Ising model on the ABC-stacked triangular lattice, with J₁, J₂, J₄ and h

The infinite ABC-stacked triangular lattice consists of the integer points (x, y, z) with x − y ≡ z mod 3, with metric R² = x² + xy + y² + 4z². Each site has a spin σ = ±1, and H = Σ J σᵢσⱼ − Σ h σᵢ, counting each pair once, with couplings labelled by symmetry class.

class | R² | example | pairs per site
1 | 3 | (0,0,0) to (1,1,0) | 3
2 | 5 | (0,0,0) to (1,0,1) | 3
4 | 9 | (0,0,0) to (3,0,0) | 3

Bound the ground-state energy per site, E₀, for (J₁, J₂, J₄, h) = (5, −3, 1, 13), (3, 1, 1, 13), (2, 1, 1, 2), (−5, 3, 4, 18), (3, 1, −1, 23) and (3, 1, −1, 1).

With spatial averages M = ⟨σ⟩ and C = ⟨σᵢσⱼ⟩, the energy per site is E = 3J₁C₁ + 3J₂C₂ + 3J₄C₄ − hM. An inequality that holds in every state of a small cluster can be averaged over all the cluster's symmetry images. That makes it a linear constraint on these moments in any configuration, periodic or not. Below, a, b, c, … are the values on a cluster's sites, in order, and brackets give the classes of their pairs. Each step adds a constraint that the last optimum violates, and minimizes E again. The steps were picked from a wider search, with the final certificate known.

For (5, −3, 1, 13), E = −13M + 15C₁ − 9C₂ + 3C₄. Term by term, E ≥ −40 at the moments (M, C₁, C₂, C₄) = (1, −1, 1, −1).
On the pair a (0,0,0), b (1,1,0) [in class 1], L₁ = ⟨(1−a)(1−b)⟩ = 1 − 2M + C₁ ≥ 0. It was −2 at the last optimum; now linear programming gives E ≥ −27 at (0, −1, 1, −1).
On the triangle a (0,0,0), b (1,1,0), c (1,0,1) [ab in class 1; ac, bc in 2], ⟨(a+b−c)²⟩ = 3 + 2C₁ − 4C₂ ≥ 1, as the sum is odd, so L₂ = 1 + C₁ − 2C₂ ≥ 0. It was −2; now E ≥ −18 at (0, −1, 0, −1).
On (2,−1,0), (0,0,0), (1,1,0) [all pairs in class 1], (a+b+c)² ≥ 1 gives L₃ = 1 + 3C₁ ≥ 0. It was −2; now E ≥ −46/3 at (1/3, −1/3, 1/3, −1).
On (0,0,0), (3,0,0), (0,3,0) [all pairs in class 4], (a+b+c)² ≥ 1 gives L₄ = 1 + 3C₄ ≥ 0. It was −2; now E ≥ −40/3 at (1/3, −1/3, 1/3, −1/3).
On the tetrahedron a (2,−1,0), b (0,0,0), c (1,1,0), d (1,0,1) [ab, ac, bc in 1; ad, bd, cd in 2], ⟨(a+b+c−d−1)²⟩ = 5 − 4M + 6C₁ − 6C₂ ≥ 1, so L₅ = 2 − 2M + 3C₁ − 3C₂ ≥ 0. It was −2/3; now E ≥ −34/3 at (1/3, −1/3, 1/9, −1/3).
On the centred triangle a (0,0,0), b (3,0,0), c (1,1,0), d (0,3,0) [ac, bc, cd in 1; ab, ad, bd in 4], ⟨(a+b+c+d−1)²⟩ = 5 − 8M + 6C₁ + 6C₄ ≥ 1, so L₆ = 2 − 4M + 3C₁ + 3C₄ ≥ 0. It was −4/3; now E ≥ −10 at (1/3, −1/3, 1/9, 1/9).
On the rhombus a (2,−1,0), b (0,0,0), c (3,0,0), d (1,1,0) [ab, ac, ad, bd, cd in 1; bc in 4], ⟨(a+b+c+d−1)²⟩ = 5 − 8M + 10C₁ + 2C₄ ≥ 1, so L₇ = 2 − 4M + 5C₁ + C₄ ≥ 0. It was −8/9; now E ≥ −19/2 at (1/2, 0, 1/3, 0).
The certificate is E + 19/2 = (3/4)L₁ + 3L₅ + (13/16)L₆ + (9/16)L₇, in which no term is negative. From above, a search of periodic cells suggests σ = −1 only at (0,0,0), with periods (1,0,1), (3,−2,−1), (1,2,−1) (4-site cell). Per cell 6 of 12, 4 of 12 and 6 of 12 pairs are antiparallel, which matches the optimum, so E₀ = −19/2.
Relative to the ordering energy (a uniformly random configuration’s energy minus this one’s), 19/2, the gap went 321%, 184%, 89%, 61%, 40%, 19%, 5.3%, 0, and dropping one constraint reopens it to 5.3% (L₁), 16% (L₅), 7.6% (L₆) or 5.3% (L₇). As C₁ = −(1/2)L₁ − (1/8)L₆ + (3/8)L₇, any configuration within ε of E₀ has −(2/3)ε ≤ C₁ ≤ (2/3)ε.

For (3, 1, 1, 13), E = −13M + 9C₁ + 3C₂ + 3C₄. With L₁ to L₇, E ≥ −19/2 at (1/2, 0, −1, 0).
On the sites of L₂, (a+b+c)² ≥ 1 gives L₈ = 1 + C₁ + 2C₂ ≥ 0. It was −1; now E ≥ −8 at (1, 1, −1, −1/3).
On the sites of L₅, ⟨(a+b+c+d−1)²⟩ = 5 − 8M + 6C₁ + 6C₂ ≥ 1, so L₉ = 2 − 4M + 3C₁ + 3C₂ ≥ 0. It was −2; now E ≥ −13/2 at (1/2, 0, 0, 0).
The certificate is E + 13/2 = (9/4)L₁ + (15/16)L₆ + (3/16)L₇ + L₉. Take σ = −1 only at (0,0,0), with periods (2,0,−1), (2,−2,1), (0,2,1) (4-site cell). Per cell 6 of 12, 6 of 12 and 6 of 12 pairs are antiparallel, which matches the optimum, so E₀ = −13/2.
Relative to the ordering energy, 13/2, the gap went 46%, 23%, 0, and dropping one constraint reopens it to 23% (L₁), 13% (L₆), 2.6% (L₇) or 23% (L₉). For general couplings the multipliers are (3h − 6J₁ − 6J₂ − 6J₄)/4 on L₁, (2J₂ + 18J₄ + h − 6J₁)/16 on L₆, (18J₁ − 6J₂ − 6J₄ − 3h)/16 on L₇ and J₂ on L₉. Varying h alone, the proof holds for 10 ≤ h ≤ 14. Below 10 the structure is beaten by σ = −1 only where y ≡ 0 mod 2 (2-site cell), with moments (0, −1/3, −1/3, −1/3).

For (2, 1, 1, 2), E = −2M + 6C₁ + 3C₂ + 3C₄. With L₁ to L₉, E ≥ −4 at (0, −1/3, −1/3, −1/3).
The certificate is E + 4 = L₃ + (1/2)L₄ + (1/2)L₆ + (3/2)L₈. Take σ = −1 only where y ≡ 0 mod 2 (2-site cell). Per cell 4 of 6, 4 of 6 and 4 of 6 pairs are antiparallel, which matches the optimum, so E₀ = −4.
Relative to the ordering energy, 4, dropping one constraint reopens the gap to 33% (L₃), 25% (L₄) or 25% (L₈). Dropping just L₆ costs nothing. The simpler choice of σ = +1 everywhere has moments (1, 1, 1, 1), so the certificate's nonzero terms are L₃ = 4, L₄ = 4, L₆ = 4 and L₈ = 4, and it lies 4 + (1/2)·4 + (1/2)·4 + (3/2)·4 = 14 above the lower bound.

For (−5, 3, 4, 18), E = −18M − 15C₁ + 9C₂ + 12C₄. With L₁ to L₉, E ≥ −40 at (1, 1, −1/3, −1/3).
On (0,0,0), (1,0,1) [in class 2], L₁₀ = ⟨(1−a)(1−b)⟩ = 1 − 2M + C₂ ≥ 0. It was −4/3; now E ≥ −28 at (1, 1, 1, −1/3).
On (0,0,0), (3,0,0) [in class 4], L₁₁ = ⟨(1−a)(1−b)⟩ = 1 − 2M + C₄ ≥ 0. It was −4/3, but (1/3, 1, −1/3, −1/3) still reaches −28.
On (0,0,0), (3,0,0), (1,1,0) [ac, bc in 1; ab in 4], (a+b−c)² ≥ 1 gives L₁₂ = 1 − 2C₁ + C₄ ≥ 0. It was −4/3; now E ≥ −18 at (1/3, 1/3, −1/3, −1/3).
On the sites of L₆, ⟨(a+b−c+d−1)²⟩ = 5 − 4M − 6C₁ + 6C₄ ≥ 1, so L₁₃ = 2 − 2M − 3C₁ + 3C₄ ≥ 0. It was −2/3; now E ≥ −120/7 at (1/7, 3/7, −5/7, −1/7).
On the octahedron a (2,0,−1), b (2,−1,0), c (0,0,0), d (3,0,0), e (1,1,0), f (1,0,1), add these lines, whose means follow the arrows:
  −(a + b + e + f) → −4M
  be → C₁
  ab + ad + ae + bf + cf + ef → 6C₂
  cd → C₄
Over 2⁶ states the least sum is −4, so L₁₄ = 4 − 4M + C₁ + 6C₂ + C₄ ≥ 0. It was −4/7; now E ≥ −84/5 at (1/5, 7/15, −3/5, −1/15).
The certificate is E + 84/5 = (27/5)L₁₀ + (21/5)L₁₂ + (12/5)L₁₃ + (3/5)L₁₄. Take σ = −1 only where x − 2y + z ≡ 0, 1 mod 5 (5-site cell). Per cell 4 of 15, 12 of 15 and 8 of 15 pairs are antiparallel, which matches the optimum, so E₀ = −84/5.
Relative to the ordering energy, 84/5, the gap went 138%, 67%, 67%, 7.1%, 2.0%, 0, and dropping one constraint reopens it to 43% (L₁₀), 15% (L₁₂), 7.1% (L₁₃) or 2.0% (L₁₄). For general couplings the multipliers are (3h − 6J₁ − 3J₂ − 12J₄)/5 on L₁₀, (6J₂ − 13J₁ − 11J₄ − h)/5 on L₁₂, (8J₁ − 6J₂ + 16J₄ + h)/10 on L₁₃ and (2J₁ + 6J₂ + 4J₄ − h)/10 on L₁₄. Varying h alone, the proof holds for 9 ≤ h ≤ 24. Below 9 the structure is beaten by σ = −1 only where x + 2y + z ≡ 0, 1 mod 4 (4-site cell), with moments (0, 1/3, −2/3, −1/3). Above 24 it is beaten by σ = +1 everywhere, with moments (1, 1, 1, 1).

For (3, 1, −1, 23), E = −23M + 9C₁ + 3C₂ − 3C₄. With L₁ to L₁₄, E ≥ −29/2 at (1/2, 0, 0, 1).
On a (2,−1,0), b (0,0,0), c (3,0,0), d (1,1,0), e (1,0,1), f (0,2,1) [ab, ac, ad, bd, cd, ef in 1; ae, be, de, df in 2; bf, ce in a further class 3, with R² = 8; bc in 4; af, cf in a further class 5, with R² = 11], ⟨(a+2b−c+d+2e+f−3)²⟩ = 21 − 36M + 10C₁ + 18C₂ − 4C₄ ≥ 1, so L₁₅ = 10 − 18M + 5C₁ + 9C₂ − 2C₄ ≥ 0. It was −1; now E ≥ −72/5 at (3/5, 1/5, 1/5, 1).
On a (0,0,0), b (1,1,0), c (−1,2,0), d (0,3,0), e (1,0,1), f (−1,1,1), g (0,2,1), add:
  −a − 2d − 3(b + c + e + f + g) → −18M
  bc + bd + cd + ef + eg + fg → 6C₁
  3dg + ae + af + be + bg + cf + cg → 9C₂
  −3ad → −3C₄
  bf + ce − 2ag → 0, in class 3
Over 2⁷ states the least sum is −10, so L₁₆ = 10 − 18M + 6C₁ + 9C₂ − 3C₄ ≥ 0. It was −4/5; now E ≥ −43/3 at (2/3, 1/3, 1/3, 1).
The certificate is E + 43/3 = (17/2)L₁ + (9/4)L₁₀ + (1/12)L₁₆ + (11/4)(1 − C₄). Take σ = −1 only where 2x + z ≡ 0 mod 6 (6-site cell). Per cell 6 of 18, 6 of 18 and 0 of 18 pairs are antiparallel, which matches the optimum, so E₀ = −43/3.
Relative to the ordering energy, 43/3, the gap went 1.2%, 0.47%, 0, and dropping one constraint reopens it to 9.9% (L₁), 7.0% (L₁₀) or 0.47% (L₁₆). As M = 2/3 − (1/2)L₁ − (3/4)L₁₀ + (1/12)L₁₆ − (1/4)(1 − C₄), any configuration within ε of E₀ has 2/3 − (1/3)ε ≤ M ≤ 2/3 + ε.

For (3, 1, −1, 1), E = −M + 9C₁ + 3C₂ − 3C₄. With L₁ to L₁₆, E ≥ −7 at (0, −1/3, −1/3, 1).
On a (0,0,0), b (1,1,0), c (−1,2,0), d (0,3,0), e (1,0,1), f (0,2,1), add:
  bc + bd + cd + ef → 4C₁
  2df + ae + be + bf + cf → 6C₂
  −2ad → −2C₄
  ce − af → 0, in class 3
Over 2⁶ states the least sum is −4, so L₁₇ = 2 + 2C₁ + 3C₂ − C₄ ≥ 0. It was −2/3; now E ≥ −13/2 at (1/6, −1/3, −1/9, 1).
On the sites of L₁₆, add:
  −(a + b + c + e + f + g) → −6M
  ab + ac + bc + ef + eg + fg → 6C₁
  3dg + ae + af + be + bg + cf + cg → 9C₂
  −3ad → −3C₄
  bf + ce − 2ag → 0, in class 3
Over 2⁷ states the least sum is −6, so L₁₈ = 2 − 2M + 2C₁ + 3C₂ − C₄ ≥ 0. It was −1/3; now E ≥ −19/3 at (0, −1/3, −1/9, 1).
The certificate is E + 19/3 = (7/3)L₃ + (1/2)L₁₇ + (1/2)L₁₈ + 2(1 − C₄). Take σ = −1 only where 2x + z ≡ 0, 1, 2 mod 6 (6-site cell). Per cell 12 of 18, 10 of 18 and 0 of 18 pairs are antiparallel, which matches the optimum, so E₀ = −19/3.
Relative to the ordering energy, 19/3, the gap went 11%, 2.6%, 0, and dropping one constraint reopens it to 38% (L₃), 5.3% (L₁₇) or 2.6% (L₁₈). The simpler choice of σ = −1 only where y ≡ 0 mod 3 (3-site cell) has moments (1/3, −1/3, 1/9, 1), so the certificate's nonzero term is L₁₇ = 2/3, and it lies (1/2)·(2/3) = 1/3 above the lower bound.

The searches whose results were kept took 1 s.